Exact dimer ground states of the spin-1 bond-alternating diamond chain

Each cell n ∈ ℤ has spins aₙ, bₙ and cₙ of length 1 (ħ = 1), in that order. With Tₙ = aₙ + bₙ,

H = D + λV, D = Σₙ 0.5 Tₙ², V = Σₙ [cₙ·Tₙ₊₁ + 2 cₙ·Tₙ].

Singlets on these dimers have energy 0. Bracket the range −λ₋ ≤ λ ≤ λ₊ in which no state is lower.

Bounds are rounded outwards (lower ones down, upper ones up). Percentages come from the printed bounds.

If C is a spin, or a sum of spins, outside a dimer of total spin T, and has length at most ℓ, then −r T²/2 ≤ C·T ≤ ℓ T²/2, with r = 1 for ℓ = ½ and ℓ + 1 otherwise, the triplet being the worst case. H ≥ 0 as long as each dimer's term in D pays for its terms in λV.

For λ > 0, the terms of V, grouped by dimer, obey (cₙ₋₁ + cₙ)·Tₙ + cₙ·Tₙ ≥ −(3 + 2) Tₙ²/2, so λ₊ ≥ 1/5. H is also the sum of the translates of

0.5 T₂² + λ[c₁·T₂ + 2 c₂·T₂],

which on c₁…c₂ first turns negative at |λ| = 0.3333 for total spin 0, 0.2152 for 1, 0.5774 for 2 and 5.3423 for 3 (and no sooner for any other), so λ₊ ≥ 0.215.

Any state with ⟨λV⟩ < 0 wins once |λ| > ⟨D⟩/|⟨V⟩|. Trial states that gained little or nothing are left out. As a product state that repeats every two cells, couple a₁ with b₁ to a singlet, so that ⟨a₁·b₁⟩ = −2; likewise c₁ with a₂; likewise b₂ with c₂. Per cell this has ⟨D⟩ = 1 and ⟨V⟩ = −3, so λ₊ ≤ 1/3. The best state of a finite run, with singlets and unpolarized lone spins elsewhere, gives λ₊ ≤ 1/4 on a₁b₁c₁ (total spin 0) and 0.2153 on c₁…c₂ (1). Sharing each term among its copies in a cluster, equally or optimally, gives these lower bounds on λ₊:

best cluster tried of each length | equal shares | optimized | short of 0.2153 by | time
c₁…c₂ | 0.2152 | 0.2152 | 0.046% | 0.02 s

So 0.2152 ≤ λ₊ ≤ 0.2153. The lower bound comes from the row c₁…c₂, and the upper from the finite run c₁…c₂, by separate certificates that are not printed.

For λ < 0, the terms of −V, grouped by dimer, obey −(cₙ₋₁ + cₙ)·Tₙ − cₙ·Tₙ ≥ −(2 + 1) Tₙ²/2, so λ₋ ≥ 1/3.

As a product state that repeats every cell, point a₁, b₁, c₁ up. Per cell this has ⟨D⟩ = 3 and ⟨V⟩ = 6, so λ₋ ≤ 1/2. Finite runs give λ₋ ≤ 1/3 on c₁…c₂ (total spin 3). So λ₋ = 1/3 exactly. The upper bound comes from the finite run c₁…c₂, by a separate certificate that is not printed.